Four particles on a line with contact forces, of masses 1, 1, 3 and ∞

In the 1D continuum (ħ = 1), four particles with masses 1, 1, 3 and ∞ have
H = p₁²/2 + p₂²/2 + p₃²/6 − 6δ(x₁₂) − δ(x₁₃) − 6δ(x₁₄) − 2δ(x₂₃) − 2δ(x₂₄) − δ(x₃₄).
E is the bottom of the spectrum, with particle 4 fixed, with no exchange symmetry imposed. Here xᵢⱼ = xᵢ − xⱼ.

Final and intermediate bounds are rounded outwards (lower ones down, upper ones up). Percentage gaps come from the printed bounds.

1. Pairs. If the momentum k is conjugate to a separation x, the lowest level of ak² − gδ(x) is −g²/(4a). A sum of such terms is at least the sum of their minima, and repulsions can be dropped. If each particle splits its kinetic energy equally among its pairs, they get a = 1/3, 2/9, 1/6, 2/9, 1/6, 1/18, and E ≥ −(36/(1/3) + 1/(2/9) + 36/(1/6) + 4/(2/9) + 4/(1/6) + 1/(1/18))/4 = −777/8 ≥ −97.13.

2. Local energy. The kinks of ψ = exp(−(1/4)(12|x₁₂| + 3|x₁₃| + 24|x₁₄| + 6|x₂₃| + 8|x₂₄| + 12|x₃₄|)) cancel every δ. With the particles in a given order, ψ decays along each gap at a rate that sums the coefficients across it. Let Q = Σ (change of rate at a particle)²/(its mass). With rates in units of 1/4, Hψ/ψ = −(1/32)Q. Up to symmetry the orders are
1234: rates 39, 41, 44; Q = 39² + 2² + 3²/3 = 1528
1243: rates 39, 41, 21; Q = 39² + 2² + 21²/3 = 1672
1324: rates 39, 54, 44; Q = 39² + 15²/3 + 10² = 1696
1342: rates 39, 54, 26; Q = 39² + 15²/3 + 26² = 2272
1423: rates 39, 35, 21; Q = 39² + 14² + 21²/3 = 1864
1432: rates 39, 35, 26; Q = 39² + 9²/3 + 26² = 2224
2134: rates 26, 41, 44; Q = 26² + 15² + 3²/3 = 904
2143: rates 26, 41, 21; Q = 26² + 15² + 21²/3 = 1048
2314: rates 26, 35, 44; Q = 26² + 9²/3 + 9² = 784
2413: rates 26, 54, 21; Q = 26² + 33² + 21²/3 = 1912
3124: rates 21, 54, 44; Q = 21²/3 + 33² + 10² = 1336
3214: rates 21, 35, 44; Q = 21²/3 + 14² + 9² = 424
By Barta's inequality the worst order, 1342, gives E ≥ −(1/32)·2272 = −71.

3. The same ψ as a trial state. An order's weight is its relative multiplicity (1 unless marked) over the product of its rates:
Σ weights = 1/70356 + 1/33579 + 1/92664 + 1/54756 + 1/28665 + 1/35490 + 1/46904 + 1/22386 + 1/40040 + 1/29484 + 1/49896 + 1/32340 ≤ 0.00031196,
Σ weights·Q = 1528/70356 + 1672/33579 + 1696/92664 + 2272/54756 + 1864/28665 + 2224/35490 + 904/46904 + 1048/22386 + 784/40040 + 1912/29484 + 1336/49896 + 424/32340 ≥ 0.44940,
so E ≤ −(1/32)·0.44940/0.00031196 ≤ −45.01.

Result: −71 ≤ E ≤ −45.01. Relative to the trial state's total binding, 45.01, the gaps are 116% (equal shares) and 57.7% (local energy). Orders equivalent to 1342 hold 5.9% of ψ², and those equivalent to 2143, with the largest weight, hold 14.3%.

The same argument bounds each pair of fragments. Their largest Q add up to one of these values, each shown for one split:
234 and 1: 14² + 18²/3 = 304
134 and 2: 27² + 15²/3 = 804
124 and 3: 36² + 20² = 1696
123 and 4: 15² + 3²/3 + 18² = 552
34 and 12: 12²/3 + 12² + 12² = 336
24 and 13: 8² + 3² + 3²/3 = 76
23 and 14: 6² + 6²/3 + 24² = 624
So the break-up threshold is at least −(1/32)·1696 = −53, which is too low for −45.01 to prove binding.

Second case. Four particles with masses 1, 3, 1 and ∞ have
H = p₁²/2 + p₂²/6 + p₃²/2 + δ(x₁₃) − δ(x₁₄) − 2δ(x₂₃) − δ(x₂₄) − 2δ(x₃₄).

1. Pairs. If each particle splits its kinetic energy equally among its attractive pairs, they get a = 1/2, 1/3, 1/12, 1/4, and E ≥ −(1/(1/2) + 4/(1/3) + 1/(1/12) + 4/(1/4))/4 = −10.5.

2. Local energy. The kinks of ψ = exp(−(1/2)(−|x₁₃| + 2|x₁₄| + 3|x₂₃| + 6|x₂₄| + 4|x₃₄|)) cancel every δ. With rates in units of 1/2, Hψ/ψ = −(1/8)Q. Up to symmetry the orders are
1234: rates 1, 10, 12; Q = 1² + 9²/3 + 2² = 32
1243: rates 1, 10, 6; Q = 1² + 9²/3 + 6² = 64
1324: rates 1, 9, 12; Q = 1² + 8² + 3²/3 = 68
1342: rates 1, 9, 9; Q = 1² + 8² + 9²/3 = 92
1423: rates 1, 9, 6; Q = 1² + 3²/3 + 6² = 40
1432: rates 1, 9, 9; Q = 1² + 9²/3 = 28
2134: rates 9, 10, 12; Q = 9²/3 + 1² + 2² = 32
2143: rates 9, 10, 6; Q = 9²/3 + 1² + 6² = 64
2314: rates 9, 9, 12; Q = 9²/3 + 3² = 36
2413: rates 9, 9, 6; Q = 9²/3 + 3² + 6² = 72
3124: rates 6, 9, 12; Q = 6² + 3² + 3²/3 = 48
3214: rates 6, 9, 12; Q = 6² + 3²/3 + 3² = 48
By Barta's inequality the worst order, 1342, gives E ≥ −(1/8)·92 = −11.5.

3. The same ψ as a trial state.
Σ weights = 1/120 + 1/60 + 1/108 + 1/81 + 1/54 + 1/81 + 1/1080 + 1/540 + 1/972 + 1/486 + 1/648 + 1/648 = 7/81 ≤ 0.086420,
Σ weights·Q = 32/120 + 64/60 + 68/108 + 92/81 + 40/54 + 28/81 + 32/1080 + 64/540 + 36/972 + 72/486 + 48/648 + 48/648 = 14/3 ≥ 4.6666,
so E ≤ −(1/8)·4.6666/0.086420 ≤ −6.749.

Result: −10.5 ≤ E ≤ −6.749. Relative to the trial state's total binding, 6.749, the gaps are 55.6% (equal shares) and 70.4% (local energy). Orders equivalent to 1342 hold 14.3% of ψ², and those equivalent to 1423, with the largest weight, hold 21.4%.

The same argument bounds each pair of fragments. Their largest Q (0 for one without attraction) add up to one of these values, each shown for one split:
234 and 1: 9²/3 + 7² = 76
134 and 2: 1² + 5² = 26
124 and 3: 2² + 6²/3 = 16
123 and 4: 1² + 4² + 3²/3 = 20
24 and 13: 6²/3 = 12
So the break-up threshold is at least −(1/8)·76 = −9.5, which is too low for −6.749 to prove binding.

Third case. Four particles with masses 1, 1, 3 and ∞ have
H = p₁²/2 + p₂²/2 + p₃²/6 − 4δ(x₁₃) − 2δ(x₁₄) − δ(x₂₃) − 3δ(x₂₄).

1. Pairs. If each particle splits its kinetic energy equally among its attractive pairs, they get a = 1/3, 1/4, 1/3, 1/4, and E ≥ −(16/(1/3) + 4/(1/4) + 1/(1/3) + 9/(1/4))/4 = −25.75.

2. Local energy. The kinks of ψ = exp(−(1/4)(12|x₁₃| + 8|x₁₄| + 3|x₂₃| + 12|x₂₄|)) cancel every δ. With rates in units of 1/4, Hψ/ψ = −(1/32)Q. Up to symmetry the orders are
1234: rates 20, 35, 20; Q = 20² + 15² + 15²/3 = 700
1243: rates 20, 35, 15; Q = 20² + 15² + 15²/3 = 700
1324: rates 20, 11, 20; Q = 20² + 9²/3 + 9² = 508
1342: rates 20, 11, 15; Q = 20² + 9²/3 + 15² = 652
1423: rates 20, 24, 15; Q = 20² + 9² + 15²/3 = 556
1432: rates 20, 24, 15; Q = 20² + 9²/3 + 15² = 652
2134: rates 15, 35, 20; Q = 15² + 20² + 15²/3 = 700
2143: rates 15, 35, 15; Q = 15² + 20² + 15²/3 = 700
2314: rates 15, 24, 20; Q = 15² + 9²/3 + 4² = 268
2413: rates 15, 11, 15; Q = 15² + 4² + 15²/3 = 316
3124: rates 15, 11, 20; Q = 15²/3 + 4² + 9² = 172
3214: rates 15, 24, 20; Q = 15²/3 + 9² + 4² = 172
By Barta's inequality a worst order, 1234, gives E ≥ −(1/32)·700 = −175/8 ≥ −21.88.

3. The same ψ as a trial state.
Σ weights = 1/14000 + 1/10500 + 1/4400 + 1/3300 + 1/7200 + 1/7200 + 1/10500 + 1/7875 + 1/7200 + 1/2475 + 1/3300 + 1/7200 = 3/1375 ≤ 0.0021819,
Σ weights·Q = 700/14000 + 700/10500 + 508/4400 + 652/3300 + 556/7200 + 652/7200 + 700/10500 + 700/7875 + 268/7200 + 316/2475 + 172/3300 + 172/7200 = 164/165 ≥ 0.99393,
so E ≤ −(1/32)·0.99393/0.0021819 ≤ −14.23.

Result: −21.88 ≤ E ≤ −14.23. Relative to the trial state's total binding, 14.23, the gaps are 81.0% (equal shares) and 53.8% (local energy). Orders equivalent to 1234 hold 3.3% of ψ², and those equivalent to 2413, with the largest weight, hold 18.5%.

The same argument bounds each pair of fragments. Their largest Q add up to one of these values, each shown for one split:
234 and 1: 15² + 3²/3 = 228
134 and 2: 20² + 12²/3 = 448
124 and 3: 8² + 12² = 208
34 and 12: 0
24 and 13: 12² + 12² + 12²/3 = 336
23 and 14: 3² + 3²/3 + 8² = 76
So the break-up threshold is at least −(1/32)·448 = −14, and the cluster is bound by at least 0.23.